Two-dimensional BHe⁶⁺ at a bond length of 0.08: a lower bound from the local energy, built term by term

An electron moves in the xz plane around two fixed nuclei on the z axis: A, of charge 5, at z = −0.04, and B, of charge 2, at z = 0.04. The boron nucleus is A, not B. The electron's distances are a from A and b from B. E is the ground-state energy. In atomic units, without the constant Coulomb energy between A and B,
  H = −∇²/2 + V, with V = −5/a − 2/b.
A large variational calculation gives E ≈ −77.1555 (computed), and the continuum starts at 0. The task is to prove a lower bound without a basis set.

The configurations are |a − b| ≤ 0.08 ≤ a + b. Let c = (a² + b² − 0.0064)/(2ab), the cosine of the angle between the directions to A and B. The lowest state is unique and has no nodes, so it is a function of a and b. With Δ = ∇²,
  |∇a|² = 1, |∇b|² = 1, ∇a·∇b = c, Δa = 1/a, Δb = 1/b.

The local energy of φ = exp(−S) is
  W = Hφ/φ = V + ΔS/2 − |∇S|²/2.
For any state ψ of this form, integration by parts gives ⟨ψ|H − W|ψ⟩ = ∫|∇ψ − ψ∇φ/φ|²/2 ≥ 0, so E ≥ inf W (Barta's inequality). Here S must be finite inside the region. It may have cusps, but no kink across a line, which would add a delta function to W. W is concave in the coefficients of S, so optimizing them is a convex problem with one constraint for each configuration, and only a few constraints are active. Adding a multiple of f to S changes W at the rate Δf/2 − ∇S·∇f. It can raise the best bound by at most its coefficient times the sum of these rates, weighted by the active constraints' Lagrange multipliers. Limits are for ε → 0⁺. Where W diverges, the constraint is that its leading coefficient is not negative, and the rates are those of that coefficient. The rates use the printed coefficients. Multipliers and optimized values are only computed. The multipliers add up to 1, apart from those where W diverges, and negligible ones are left out. “Proved” means that W ≥ the bound, with its denominators cleared, was verified rigorously for all configurations by Bernstein subdivision. Proved bounds are rounded down, and the gaps and their percentages come from the bounds and E as printed.

Start with S = αa + βb, for which
  W = (α − 10)/(2a) + (β − 4)/(2b) − α²/2 − β²/2 − αβc.
With β = 4 and α = 10, E ≥ −98 is proved, which leaves a gap of 21 to the computed E.
At the optimum, the active constraints are:
  (1) a = 0.1, b = 0.18 (on the axis, on the side of A): W = −α²/2 − αβ − β²/2 + 5α + 25β/9 − 550/9, multiplier 1
  (2) a = 0.08 + ε, b = ε (at B): εW → β/2 − 2, multiplier 22
  (3) a = ε, b = 0.08 + ε (at A): εW → α/2 − 5, multiplier 18
Constraint (1) lies on a = b − 0.08, where
  W = (β − 4)/(2b) − (α + β)²/2 + 25(α − 10)/(2(25b − 2)).

Each new term comes from a scan of simple ones, with constants sized from the variational wave function. Every candidate in turn is added, with all the coefficients roughly optimized, and one is picked by how much of the gap it closes, with a penalty for a long Δf. The other candidates shown are sampled afterwards, favouring those that gain, but leaving out any that beat it or nearly tie. Pairs of the candidates shown are tried too, though some may be skipped. A pair is kept only if it looks clearly better than those tried that include the term picked and have no tiny coefficient. The search also tries dropping a term that it added earlier, or changing any constant in it. These tries are reported only when they are adopted.

Round 1. About 55 candidates are tried for a term γf, including these:
  f = ln(0.38 − a + b), Δf = −1/(a(0.38 − a + b)) + 1/(b(0.38 − a + b)) + 2(c − 1)/(0.38 − a + b)².
  f = ab/(0.05 + a + b), Δf = a/(b(0.05 + a + b)) + b/(a(0.05 + a + b)) + 2c/(0.05 + a + b) − a(3 + 2c)/(0.05 + a + b)² − b(3 + 2c)/(0.05 + a + b)² + 4ab(1 + c)/(0.05 + a + b)³.
  f = (a − b)⁶, Δf = 6(a − b)⁵/a − 6(a − b)⁵/b + 60(1 − c)(a − b)⁴.
  f = a/(0.1 + b), Δf = 1/(a(0.1 + b)) − a/(b(0.1 + b)²) − 2c/(0.1 + b)² + 2a/(0.1 + b)³.
  f = (a − b)³, Δf = −3a²/b + 21a + 3b²/a − 21b − 12ac + 12bc.
  f = 1/(a + b), Δf = −1/(a(a + b)²) − 1/(b(a + b)²) + 4(1 + c)/(a + b)³.
  f = a/(0.03 + b), Δf = 1/(a(0.03 + b)) − a/(b(0.03 + b)²) − 2c/(0.03 + b)² + 2a/(0.03 + b)³.
With all the coefficients optimized again:
  f | rates at (1), (2), (3) | weighted sum | best γ | bound
  ln(0.38 − a + b) | −4.8, 1.7, −1.1 | 13 | 2.2 | −79.3
  ab/(0.05 + a + b) | −5.1, 0.31, 0.31 | 7.3 | 4.6 | −84.8
  (a − b)⁶ | −0.000044, −0.0000098, −0.0000098 | −0.00044 | −34000 | −89.8
  a/(0.1 + b) | −26, −4, 2.8 | −64 | −0.31 | −91.2
  (a − b)³ | 0.043, −0.0096, 0.0096 | 0.0046 | no gain (meaning under about 1% of what is left to gain)
  1/(a + b) | 440, −78, −78 | −2700 | no gain
  a/(0.03 + b) | −29, −44, 4.5 | −920 | no gain
Keep ln(0.38 − a + b), so that S = αa + βb + γ ln(0.38 − a + b).
With γ = 2.2, β = −2.94 and α = 14.92, E ≥ −79.4 is proved, which leaves a gap of 2.2.
At the optimum, the active constraints are:
  (1) a = 0.085, b = 0.048 (on the side of B): multiplier 0.61
  (2) a = 0.028, b = 0.104 (on the side of A): multiplier 0.39

Round 2. About 55 candidates are tried for a term δf, including these:
  f = ab/(0.2 + a + b), Δf = a/(b(0.2 + a + b)) + b/(a(0.2 + a + b)) + 2c/(0.2 + a + b) − a(3 + 2c)/(0.2 + a + b)² − b(3 + 2c)/(0.2 + a + b)² + 4ab(1 + c)/(0.2 + a + b)³.
  f = a²/(0.1 + a), Δf = 4/(0.1 + a) − 5a/(0.1 + a)² + 2a²/(0.1 + a)³.
  f = a/(0.3 + b), Δf = 1/(a(0.3 + b)) − a/(b(0.3 + b)²) − 2c/(0.3 + b)² + 2a/(0.3 + b)³.
  f = a²/(0.3 + a), Δf = 4/(0.3 + a) − 5a/(0.3 + a)² + 2a²/(0.3 + a)³.
With all the coefficients optimized again:
  f | rates at (1), (2) | weighted sum | best δ | bound
  ab/(0.2 + a + b) | 0.18, 2.1 | 0.93 | 1.9 | −77.83
  a²/(0.1 + a) | −1.2, 7.1 | 2.0 | 0.21 | −79.04
  a/(0.3 + b) | −15, 11 | −4.9 | −0.24 | −78.19
  a²/(0.3 + a) | 0.023, 3.5 | 1.4 | 0.52 | −78.90
Keep ab/(0.2 + a + b), so that S = αa + βb + γ ln(0.38 − a + b) + δab/(0.2 + a + b).
With δ = 1.9, γ = 1.6, β = −1.76 and α = 13.04, E ≥ −77.87 is proved, which leaves a gap of 0.71.
At the optimum, the active constraints are:
  (1) a = 0.048, b = 0.128 (on the axis, on the side of A): multiplier 0.48
  (2) a = 0.106, b = 0.04 (on the side of B): multiplier 0.33
  (3) a = 0.022, b = 0.058 (between A and B, on the side of A): multiplier 0.19

Round 3. About 55 candidates are tried for a term ηf, including these:
  f = ab/(0.05 + a + b).
  f = ln(0.01 + a²), Δf = 4/(0.01 + a²) − 4a²/(0.01 + a²)².
  f = (a − b)²/(1/1000 + (a − b)²).
  f = a², Δf = 4. It makes ε²W → −2η² at a = 1/ε + 0.08, b = 1/ε, so η = 0.
With all the coefficients optimized again:
  f | rates at (1), (2), (3) | weighted sum | best η | bound
  ab/(0.05 + a + b) | −1.8, −0.34, −0.50 | −1.1 | −0.55 | −77.50
  ln(0.01 + a²) | 38, −66, 150 | 25 | 0.0049 | −77.77
  (a − b)²/(1/1000 + (a − b)²) | −19, −78, −950 | −220 | −0.000079 | −77.82
Keep ab/(0.05 + a + b), so that S = αa + βb + γ ln(0.38 − a + b) + δab/(0.2 + a + b) + ηab/(0.05 + a + b).
With η = −0.56, δ = 2.15, γ = 1.82, β = −2.217 and α = 13.7, E ≥ −77.52 is proved, which leaves a gap of 0.36.
At the optimum, the active constraints are:
  (1) a = 0.08, b = 0.16 (on the axis, on the side of A): multiplier 0.55
  (2) a = 0.077, b = 0.033 (on the side of B): multiplier 0.37
  (3) a = 0.008, b = 0.072 (between A and B, on the side of A): multiplier 0.08

Round 4. About 50 candidates are tried for a term ζf, including these:
  f = ln(0.11 − a + b), Δf = −1/(a(0.11 − a + b)) + 1/(b(0.11 − a + b)) + 2(c − 1)/(0.11 − a + b)².
  f = a². It makes ε²W → −2ζ² at a = 1/ε + 0.08, b = 1/ε, so ζ = 0.
  f = a/(0.03 + b).
  f = ln(0.3 + a), Δf = 1/(a(0.3 + a)) − 1/(0.3 + a)².
The rates are left out, because not all their weighted sums are reliable.
With all the coefficients optimized again:
  f | best ζ | bound
  ln(0.11 − a + b) | −0.0043 | −77.37
  a/(0.03 + b) | 0.0012 | −77.45
  ln(0.3 + a) | −0.017 | −77.48
Keep ln(0.11 − a + b), so that S = αa + βb + γ ln(0.38 − a + b) + δab/(0.2 + a + b) + ηab/(0.05 + a + b) + ζ ln(0.11 − a + b).
With ζ = −0.0043, η = −0.63, δ = 2.17, γ = 1.87, β = −2.32 and α = 13.82, E ≥ −77.39 is proved, which leaves a gap of 0.23.
At the optimum, the active constraints are:
  (1) a = 0.17, b = 0.09 (on the axis, on the side of B): multiplier 0.39
  (2) a = 0.087, b = 0.045 (on the side of B): multiplier 0.36
  (3) a = 0.042, b = 0.091 (on the side of A): multiplier 0.14
  (4) a = 0.008, b = 0.072 (between A and B, on the side of A): multiplier 0.09
  (5) a = 0.08, b = 0.15 (on the side of A): multiplier 0.02

Round 5. About 50 candidates are tried for a term κf, including these:
  f = a²/(0.03 + a²), Δf = 4/(0.03 + a²) − 12a²/(0.03 + a²)² + 8a⁴/(0.03 + a²)³.
  f = b²/(0.05 + b²), Δf = −80(20b² − 1)/(1 + 20b²)³.
  f = ln(0.13 + a − b), Δf = 1/(a(0.13 + a − b)) − 1/(b(0.13 + a − b)) + 2(c − 1)/(0.13 + a − b)².
  f = ln(0.01 + (a − b)²), Δf = 2(a − b)/(a(0.01 + (a − b)²)) − 2(a − b)/(b(0.01 + (a − b)²)) + 4(1 − c)/(0.01 + (a − b)²) + 8(a − b)²(c − 1)/(0.01 + (a − b)²)².
  f = ln(a² + b²), Δf = 16/(625(a² + b²)²).
  f = (a − b)²/(0.01 + (a − b)²).
With all the coefficients optimized again:
  f | rates at (1), (2), (3), (4), (5) | weighted sum | best κ | bound
  a²/(0.03 + a²) | −35, −11, 26, 62, −14 | −8.7 | −0.0019 | −77.360
  b²/(0.05 + b²) | −11, 23, 2.9, 45, −25 | 7.9 | 0.0014 | −77.362
  ln(0.13 + a − b) | −12, −69, −50, 140, 23 | −23 | −0.0019 | −77.341
  ln(0.01 + (a − b)²) | −26, 11, 33, −240, −20 | −24 | −0.0034 | −77.307
  ln(a² + b²) | −160, −100, −86, 660, −170 | −54 | −0.0017 | −77.293
  (a − b)²/(0.01 + (a − b)²) | −16, −17, −0.078, −290, −17 | −39 | −0.0019 | −77.314
Keep ln(a² + b²), so that S = αa + βb + γ ln(0.38 − a + b) + δab/(0.2 + a + b) + ηab/(0.05 + a + b) + ζ ln(0.11 − a + b) + κ ln(a² + b²).
With κ = −0.0017, ζ = −0.005, η = −0.7, δ = 1.99, γ = 1.929, β = −2.401 and α = 14.031, E ≥ −77.299 is proved, which leaves a gap of 0.14.

So far, S = 14.031a − 2.401b + 1.929 ln(0.38 − a + b) + 1.99ab/(0.2 + a + b) − 0.7ab/(0.05 + a + b) − 0.005 ln(0.11 − a + b) − 0.0017 ln(a² + b²)
gives E ≥ −77.299. The gap is 0.69% of the first one, and 0.19% of the binding energy. Optimized, all the terms give −77.293, and leaving out one that was added earlier would give:
  without ln(0.38 − a + b): −80.0
  without ab/(0.2 + a + b): −78.21
  without ab/(0.05 + a + b): −77.80
  without ln(0.11 − a + b): −77.45

The search went further. Those steps are left out, as each gained little or was not proved, but they did lead to a better bound. The best one proved is E ≥ −77.277, which leaves a gap of 0.12, and comes from
  S = 13.988a − 2.3495b + 1.91 ln(0.38 − a + b) + 2.04ab/(0.2 + a + b) − 0.69ab/(0.05 + a + b) − 0.0047 ln(0.11 − a + b) − 0.0019 ln(a² + b²) − 0.007ab/(0.03 + ab).